The low levels of He₂H₂⁵⁺ as a rhombus

Nuclei 1,2 (charge 1) are at height z = 0, 0.75 from the z axis, at azimuths 0° and 180°; nucleus 3 (charge 2) is at (0,0,0.9); nucleus 4 (charge 2) is at (0,0,−0.9). They are held fixed. An electron in ℝ³, at distances r₁, …, r₄ from them, has H = −½Δ − 1/r₁ − 1/r₂ − 2/r₃ − 2/r₄ in atomic units. Which levels lie below −2.42, and in what order?

Bounds are rounded outwards (lower ones down, upper ones up). Gaps come from the printed bounds.

The point group D₂h makes the sites within {1,2} and {3,4} equivalent. Its 8 symmetry sectors are named here by a function that belongs to each, about the centroid, (s) being the invariant one. The second level of (s) is called 2(s). One s orbital on each of the 4 sites spans 2×(s), (x) and (z), and the 12 p orbitals span 2×(s), 2×(x), 2×(y), 2×(z), (xy), 2×(xz) and (yz).

The table gives the distances Rᵢⱼ and, from their unrounded values, the potential of the other charges Zⱼ and ⟨H⟩ (rounded up) in each nucleus's own 1s orbital.
site | to 1 | to 2 | to 3 | to 4 | Σ Zⱼ/Rᵢⱼ | 1s energy
1 | 0 | 1.5 | 1.17 | 1.17 | 4.08 | −3.78
3 | 1.17 | 1.17 | 0 | 1.8 | 2.82 | −4.76

By Birman–Schwinger, the levels below −(2.2)²/2 are as many as the eigenvalues above 2.2 of Σ ZᵢPᵢₙ/n, where Zᵢ is site i's charge and Pᵢₙ projects on its shell n of Sturmians (hydrogen orbitals with exponent 2.2) in the inner product of −½Δ + 2.42. Past shell N, replacing 1/n by 0 can only lower that count, and by 1/(N+1) only raise it. The larger count is finite once 6/(N+1) < 2.2, from N = 2 on. Interval arithmetic gives these numbers of levels in each sector, and of states in all:
N | (s) | (x) | (y) | (z) | others | states | time
2 | 1–4 | 0–2 | 0–1 | 1–2 | 0–2 | 2–11 | 40 ms
3 | 1–2 | 1 | 1 | 1 | 0 | 4–5 | 60 ms
4 | 1–2 | 1 | 1 | 1 | 0 | 4–5 | 70 ms
6 | 2 | 1 | 1 | 1 | 0 | 5 | 90 ms
So exactly 5 states, not counting spin, lie below −2.42.

Moving the exponent from 2.2 until a count changes encloses each level E.
level | N=4 (0.1 s) | N=8 (0.2 s) | N=16 (4.3 s) | functions | last gap/(−E)
1(s) | [−5.42, −5.20] | [−5.348, −5.311] | [−5.3365, −5.3305] | 888 | 0.1%
2(s) | [−2.89, −2.25] | [−2.670, −2.592] | [−2.645, −2.631] | 888 | 0.5%
1(x) | [−3.36, −3.23] | [−3.328, −3.316] | [−3.3236, −3.3218] | 816 | 0.05%
1(y) | [−2.821, −2.753] | [−2.8082, −2.8047] | [−2.80735, −2.80709] | 744 | 0.009%
1(z) | [−4.61, −4.10] | [−4.446, −4.367] | [−4.420, −4.406] | 816 | 0.3%
Of 9 pairs of levels in different sectors, these columns order 8, 9 and 9. N = 16 proves 1(s) < 1(z) < 1(x) < 1(y) < 2(s).

The first excitation, to 1(z), costs between 0.910 and 0.931.

With all lengths times 2, N = 16 gives 1(s) in [−3.491, −3.459], 1(z) in [−3.423, −3.384], 1(x) in [−2.3676, −2.3643], 1(y) in [−1.94053, −1.93996] and 2(s) in [−2.498, −2.479]. So on the way 1(x) crosses 2(s) and 1(y) crosses 2(s).